Frustration among nine commuting Pauli strings on four qubits

Each site has a spin ½ with Pauli matrices X, Y, Z, and a string is a product of these. Using the relations among its commuting terms, find the lowest eigenvalue E₀ of
  (a) H = −Y₁Y₂ − Y₁Y₃ − Y₁Y₄ − Y₂Y₃ + Y₂Y₄ + Y₃Y₄ − Z₁X₂X₃X₄ − X₁X₂Z₃X₄ + X₁Z₂Z₃Z₄
  (b) H = −5Y₁X₂ + 3Y₁Y₃ + 4Y₁Y₄ − 2X₂Y₃ − 2X₂Y₄ − 3Y₃Y₄ + 5X₁Z₂X₃X₄ − 2Z₁Z₂Z₃X₄ + 4Y₁X₂Y₃Y₄
  (c) H = −3Y₁Y₂ − 3Y₁X₃ + 2Y₁Y₄ − 3Y₂X₃ − 3Y₂Y₄ + X₃Y₄ − 3X₁X₂Y₃X₄ − 3Z₁Z₂Y₃X₄ − 3X₁Z₂Y₃Z₄
  (d) H = −2Y₁Y₂ − 2Y₁Y₃ + Y₁X₄ + 3Y₂Y₃ + 2Y₂X₄ − 3Y₃X₄ − 3X₁X₂X₃Z₄ − 3Y₁Y₂Y₃X₄ + 2X₁Z₂X₃Y₄

(a) Give each string the sign that H favours: g₁ = Y₁Y₂, g₂ = Y₁Y₃, g₃ = Y₁Y₄, g₄ = Y₂Y₃, g₅ = −Y₂Y₄, g₆ = −Y₃Y₄, g₇ = Z₁X₂X₃X₄, g₈ = X₁X₂Z₃X₄, g₉ = −X₁Z₂Z₃Z₄. With the projectors uₖ = (1 − gₖ)/2,
  H = −9 + 2u₁ + 2u₂ + 2u₃ + 2u₄ + 2u₅ + 2u₆ + 2u₇ + 2u₈ + 2u₉.

Where a product is −1, at least one factor is −1. Among the frustrated products are
  g₂g₃g₆ = (Y₃Y₄)(−Y₃Y₄) = −1, so u₂ + u₃ + u₆ ≥ 1
  g₅g₈g₉ = (X₁Z₂Z₃Z₄)(−X₁Z₂Z₃Z₄) = −1, so u₅ + u₈ + u₉ ≥ 1
With weights 2 and 2 they add up to 2u₂ + 2u₃ + 2u₅ + 2u₆ + 2u₈ + 2u₉ ≥ 4. No coefficient exceeds H's, so E₀ ≥ −9 + 4 = −5.

The strings g₁, g₂, g₃ and g₇ are independent, so some state has g₁ = g₂ = g₃ = g₇ = 1. In it
  g₄ = g₁g₂ = 1
  g₅ = −g₁g₃ = −1
  g₆ = −g₂g₃ = −1
  g₈ = g₂g₇ = 1
  g₉ = g₁g₂g₃g₇ = 1
It pays for g₅ and g₆, and has energy −9 + 2 + 2 = −5. The bounds meet, so E₀ = −5.

(b) Let g₁ = Y₁X₂, g₂ = −Y₁Y₃, g₃ = −Y₁Y₄, g₄ = X₂Y₃, g₅ = X₂Y₄, g₆ = Y₃Y₄, g₇ = −X₁Z₂X₃X₄, g₈ = Z₁Z₂Z₃X₄, g₉ = −Y₁X₂Y₃Y₄. Then
  H = −30 + 10u₁ + 6u₂ + 8u₃ + 4u₄ + 4u₅ + 6u₆ + 10u₇ + 4u₈ + 8u₉.

Among the frustrated products are
  g₁g₂g₄ = (−X₂Y₃)(X₂Y₃) = −1, so u₁ + u₂ + u₄ ≥ 1
  g₁g₃g₅ = (−X₂Y₄)(X₂Y₄) = −1, so u₁ + u₃ + u₅ ≥ 1
  g₁g₆g₉ = (Y₁X₂Y₃Y₄)(−Y₁X₂Y₃Y₄) = −1, so u₁ + u₆ + u₉ ≥ 1
  g₂g₇g₈ = (−Z₁Z₂Z₃X₄)(Z₁Z₂Z₃X₄) = −1, so u₂ + u₇ + u₈ ≥ 1
With weights 2, 2, 6 and 4 they add up to 10u₁ + 6u₂ + 2u₃ + 2u₄ + 2u₅ + 6u₆ + 4u₇ + 4u₈ + 6u₉ ≥ 14, so E₀ ≥ −30 + 14 = −16.

The strings g₁, g₂, g₃ and g₇ are independent, so some state has g₁ = −1, g₂ = g₃ = g₇ = 1. In it
  g₄ = −g₁g₂ = 1
  g₅ = −g₁g₃ = 1
  g₆ = g₂g₃ = 1
  g₈ = −g₂g₇ = −1
  g₉ = −g₁g₂g₃ = 1
It pays for g₁ and g₈, and has energy −30 + 10 + 4 = −16. The bounds meet, so E₀ = −16.

(c) Let g₁ = Y₁Y₂, g₂ = Y₁X₃, g₃ = −Y₁Y₄, g₄ = Y₂X₃, g₅ = Y₂Y₄, g₆ = −X₃Y₄, g₇ = X₁X₂Y₃X₄, g₈ = Z₁Z₂Y₃X₄, g₉ = X₁Z₂Y₃Z₄. Then
  H = −24 + 6u₁ + 6u₂ + 4u₃ + 6u₄ + 6u₅ + 2u₆ + 6u₇ + 6u₈ + 6u₉.

Among the frustrated products are
  g₁g₃g₅ = (−Y₂Y₄)(Y₂Y₄) = −1, so u₁ + u₃ + u₅ ≥ 1
  g₁g₇g₈ = (−Z₁Z₂Y₃X₄)(Z₁Z₂Y₃X₄) = −1, so u₁ + u₇ + u₈ ≥ 1
  g₃g₈g₉ = (−X₁Z₂Y₃Z₄)(X₁Z₂Y₃Z₄) = −1, so u₃ + u₈ + u₉ ≥ 1
  g₄g₅g₆ = (X₃Y₄)(−X₃Y₄) = −1, so u₄ + u₅ + u₆ ≥ 1
  g₅g₇g₉ = (−X₁Z₂Y₃Z₄)(X₁Z₂Y₃Z₄) = −1, so u₅ + u₇ + u₉ ≥ 1
With weights 2, 4, 2, 2 and 2 they add up to 6u₁ + 4u₃ + 2u₄ + 6u₅ + 2u₆ + 6u₇ + 6u₈ + 4u₉ ≥ 12, so E₀ ≥ −24 + 12 = −12.

The strings g₁, g₂, g₃ and g₇ are independent, so some state has g₁ = g₂ = g₃ = g₇ = 1. In it
  g₄ = g₁g₂ = 1
  g₅ = −g₁g₃ = −1
  g₆ = g₂g₃ = 1
  g₈ = −g₁g₇ = −1
  g₉ = g₁g₃g₇ = 1
It pays for g₅ and g₈, and has energy −24 + 6 + 6 = −12. The bounds meet, so E₀ = −12.

(d) Let g₁ = Y₁Y₂, g₂ = Y₁Y₃, g₃ = −Y₁X₄, g₄ = −Y₂Y₃, g₅ = −Y₂X₄, g₆ = Y₃X₄, g₇ = X₁X₂X₃Z₄, g₈ = Y₁Y₂Y₃X₄, g₉ = −X₁Z₂X₃Y₄. Then
  H = −21 + 4u₁ + 4u₂ + 2u₃ + 6u₄ + 4u₅ + 6u₆ + 6u₇ + 6u₈ + 4u₉.

Among the frustrated products are
  g₁g₂g₄ = (Y₂Y₃)(−Y₂Y₃) = −1, so u₁ + u₂ + u₄ ≥ 1
  g₅g₇g₉ = (X₁Z₂X₃Y₄)(−X₁Z₂X₃Y₄) = −1, so u₅ + u₇ + u₉ ≥ 1
With weights 4 and 4 they add up to 4u₁ + 4u₂ + 4u₄ + 4u₅ + 4u₇ + 4u₉ ≥ 8, so E₀ ≥ −21 + 8 = −13.

The strings g₁, g₂, g₃ and g₇ are independent, so some state has g₁ = g₃ = g₇ = 1, g₂ = −1. In it
  g₄ = −g₁g₂ = 1
  g₅ = g₁g₃ = 1
  g₆ = −g₂g₃ = 1
  g₈ = −g₁g₂g₃ = 1
  g₉ = −g₁g₃g₇ = −1
It pays for g₂ and g₉, and has energy −21 + 4 + 4 = −13. The bounds meet, so E₀ = −13.